The quadrupole moment Θ_xx of bromobenzene from density matrices under an energy cap

Bromobenzene, C₆H₅Br, is the planar ring C(Br)–CH–CH–CH–CH–CH, numbered 1 to 6 in that order, with Br7 on C1. The ring atoms lie on a circle in the yz plane, with z pointing from its centre to C1 and numbers increasing from +z towards +y, and outside bonds are radial. Its bonds, and their symmetric copies, are C1–C2 = 1.40, C2–C3 = 1.40, C3–C4 = 1.40, C1–Br7 = 1.91 and C–H = 1.09 Å. Ĥ is the Coulomb Hamiltonian of 8 π electrons (68 more are frozen) in 7 orbitals: π₁² π₂² π₃² π₄² of Hartree–Fock (RHF) in cc-pVDZ, and the 3 virtual π combinations closest to the STO-3G space. Its rounded integrals define a finite-basis problem, not the continuum one. Energies are in mEh, with totals counted from E(RHF) = −2802.522 Eh. The Fock levels are π₁ −528 (24% on C1), π₂ −436 (67% on Br7), π₃ −350, π₄ −333 (26% on C4), π₅ 217, π₆ 224 and π₇ 445. Percentages are uncertified weights of orbitals on atoms and, below, of vectors in excitations i → a of the RHF determinant (only the largest are listed).

ψ is the lowest of 260 ¹A₁ states (in C₂v), and A is the quadrupole moment Θ_xx, ½Σq(3x² − r²) over all charges q, about the centre of nuclear charge (in ea₀²). Operators are projected on these states. Enclose ⟨A⟩ in ψ by semidefinite programs over the 365 elements of the one- and two-electron density matrices, given the electron number N, the spin S and an upper bound U on the energy. Bounds are rounded outwards. Widths are taken from the printed bounds; other table entries, intermediate steps and diagnostics use unrounded values.

The one-electron matrix of A has the rounded eigenvalues −1.28, 2.58, 2.66, 3.9, 9.96, 10.11, 13.92, and the nuclei and frozen electrons add −48.74. Filling the unrounded ones from either end with 4 pairs gives A₋ = −33.1 ≤ A ≤ A₊ = 27.1. Shell by shell, RHF gives −48.741 (nuclei and frozen electrons) + 2×3.695 (π₁) + 2×5.442 (π₂) + 2×5.838 (π₃) + 2×5.756 (π₄) ≈ −7.28. Every state has ⟨O†O⟩ ≥ 0 for O ~ aa (D), a†a† (Q) and a†a (G), and ⟨O†O + OO†⟩ ≥ 0 for aaa (T1) and a†aa (T2). For O ~ a†a that keep its spin and spatial symmetry, the eigenstate ψ also obeys 11 Brillouin equations ⟨[Ĥ, O]⟩ = 0 (B) and, being the lowest, stability, ⟨[O†, [Ĥ, O]]⟩ ≥ 0 (St). So ⟨A⟩ lies between the extremes of A over all density matrices that pass these tests and have ⟨Ĥ⟩ ≤ U; no gap is needed. With U = −67.15, from full CI, verified dual solutions give these intervals, whose widths are in units of 0.249, the distance from RHF's −7.280 to the uncertified true −7.031:
conditions | largest block | seconds | energy ≥ | ⟨A⟩ | width
D and occupations ≤ 2 | 18 | 0.45 | −1758 | [−30.1, 27.1] | 230
DQ | 18 | 0.58 | −301 | [−12.4, 0.7] | 53
DQG | 29 | 1.3 | −79 | [−8.9, −5.0] | 16
DQG + B | 29 | 1.2 | −79 | [−7.7, −6.2] | 6.0
DQG + T1 + T2 | 185 | 28 | −67.50 | [−7.37, −6.69] | 2.7
DQG + T1 + T2 + B | 185 | 27 | −67.50 | [−7.13, −6.92] | 0.84

B removes 62% of the DQG width. It cannot raise the energy bound, since the relaxed set is closed under orbital rotations. T1 and T2 take the distance from that bound to U from 11.85 to 0.35, for which a square-root law predicts a width of 3.9×√(0.35/11.85) ≈ 0.67; it is 0.68. Keeping occupations between 0 and 2, DQG + B gives [−8.0, −5.9] without D, [−7.9, −6.0] without Q and [−9.5, 0.2] without G.

On states of this N and S, with the squares O†O sorted by O's spin, the DQG certificates read, with rounded multipliers, A + 8.9 ⪰ 0.0856(U − Ĥ) + squares, whose mean in ψ includes 45% from singlet G, 30% from triplet G and 11% from singlet D; and −5.0 − A ⪰ 0.0872(U − Ĥ) + squares, whose mean in ψ includes 44% from singlet G, 29% from triplet G and 12% from singlet D. DQG's extreme one-electron density matrices (uncertified) differ most in:
element | of A | at the minimum | in ψ | at the maximum
π₃–π₆ | 3.68 | −0.123 | 0.001 | 0.124
π₄–π₅ | 3.09 | −0.108 | 0.0003 | 0.105
π₂–π₅ | 1.84 | −0.054 | 0.005 | 0.061
π₁–π₅ | 0.45 | −0.0001 | 0.003 | 0.025
The minimum has |⟨[Ĥ, O]⟩| = 150 for the rotation of π₃ into π₆, and a violated doublet T2 condition, led by a†(π₄) a(π₁) a(π₆). The maximum has |⟨[Ĥ, O]⟩| = 160 for the rotation of π₃ into π₆, and a violated doublet T2 condition, led by a†(π₄) a(π₁) a(π₆).

Looser caps give these intervals, beside the extremes over genuine states under the same cap:
cap U | all ¹A₁ states (uncertified) | DQG | DQG + B | DQG + B + St
none | – | [−33.1, 27.1] | [−28.8, 24.5] | [−17.0, 10.4]
0 (RHF) | [−11.7, −2.2] | [−12.1, −1.8] | [−9.1, −4.6] | [−9.1, −4.6]
−63.1 (CISD) | [−8.2, −5.9] | [−9.3, −4.7] | [−7.8, −6.1] | [−7.8, −6.1]
−67.15 (full CI) | [−7.074, −6.988] | [−8.9, −5.0] | [−7.7, −6.2] | [−7.7, −6.2]

Under the RHF and CISD caps, DQG + B gives a narrower interval than perfect knowledge of which density matrices belong to states would. With no cap, B and St leave 46% of DQG's interval, and B alone 89%. The RHF value, −7.2796, is first excluded by DQG + T1 + T2 + B, and that proves that correlation in this space raises ⟨A⟩ by 0.14 to 0.36 ea₀². ⟨A⟩ is negative, as DQG is the first to prove.